Two spinless fermions in a lattice of four wells, in one dimension

Two spinless fermions (ħ = m = 1) move in the continuum between hard walls at x = ±4, in the potential v(x) = 2 cos(πx). They have the Gaussian repulsion w(r) = exp(−r²). E is the lowest level, and E′ the second level.

Bounds, including those on one-particle levels and Onsager's cost, are rounded outwards (lower ones down, upper ones up). Gaps come from the printed numbers.

The lowest one-particle levels are:
orbital | free wavenumber | energy to first order in v | certified at least
1 | (1/8)π | 0.0771 + 0 | −0.3234
2 | (1/4)π | 0.3084 + 0 | −0.1668
3 | (3/8)π | 0.6940 + 0 | 0.0351
4 | (1/2)π | 1.2337 − 1.0000 | 0.1421
5 | (5/8)π | 1.9277 + 0 | 2.3797
Dropping w gives E ≥ −0.3234 − 0.1668 = −0.4902.

Onsager: w is positive definite, so the two particles with countercharges 0.4 and 0.4 at −1.5 and 1.5 have energy ≥ 0, self-terms included. In place of their repulsion, v gains 0.4w(|x + 1.5|) + 0.4w(|x − 1.5|), at a cost of ½(2 + 0.4² + 0.4²)w(0) + 0.16w(3) ≤ 1.161. The new levels give E ≥ −0.092 − 0.010 − 1.161 = −1.263, worse than dropping w.

A preliminary trial state gives E ≤ −0.46. Bazley's inequality w ≥ P[P(w + c)⁻¹P]⁻¹P − c holds for any projection P and shift c > 0. If P keeps the orbital products with energy under the cutoff −0.46 + c, all others stay at or above −0.46, and a finite matrix gives the bound. For the orbitals (1,2) alone, ⟨w⟩ ≈ 0.227 − 0.196 ≈ 0.031 would become 1/6.066 − 0.15 ≈ 0.015 at c = 0.15. The cutoff −0.31 keeps one state and gives −0.476. The final trial state's main configurations in the first eight orbitals have these uncertified weights.
orbitals | energy | in that matrix's lowest state | in the final trial state
(1,2) | −0.3234 − 0.1668 = −0.4902 | 1.0000 | 0.9920
(2,3) | −0.1668 + 0.0351 = −0.1317 | left out | 0.0047
(1,4) | −0.3234 + 0.1421 = −0.1813 | left out | 0.0022
(3,4) | 0.0351 + 0.1421 = 0.1772 | left out | 0.0008
(4,5) | 0.1421 + 2.3797 = 2.5218 | left out | 0.0002
all others | – | under 0.0005 | 0.0001

Rayleigh–Ritz gives upper bounds, and gaps are relative to w's effect, 0.0262.
c | cutoff | states | lower | upper | gap | time
0.15 | −0.31 | 1 | −0.476 | −0.459 | 65% | 50 ms
0.3 | −0.16 | 3 | −0.472 | −0.460 | 46% | 60 ms
3 | 2.54 | 10 | −0.46435 | −0.46376 | 2.3% | 50 ms
10 | 9.54 | 42 | −0.464059 | −0.464046 | 0.050% | 60 ms
At the fixed cutoff 2.54, c = 0.15 gives −0.46866, c = 1.5 gives −0.46482, c = 3 gives −0.46435 and c = 3.3 gives only the omitted states' 2.54 − 3.3 = −0.76. Altogether −0.464059 ≤ E ≤ −0.464046.

The same method encloses the other states.
state | bound without w | main orbitals and weight | lower | upper | minus E
second level | −0.2883 | (1,3), 98% | −0.259339 | −0.259320 | [0.204707, 0.204739]
third level | −0.1813 | (1,4), 84% | −0.1288207 | −0.1288202 | [0.3352253, 0.3352388]

Other repulsions give:
w | E | E′ − E
0.1 exp(−r²) | [−0.48711, −0.48710] | [0.20234, 0.20236]
0.25 exp(−r²) | [−0.48277, −0.48276] | [0.20299, 0.20301]
0.5 exp(−r²) | [−0.47601, −0.47600] | [0.20381, 0.20383]
1.5 exp(−r²) | [−0.45388, −0.45387] | [0.20484, 0.20486]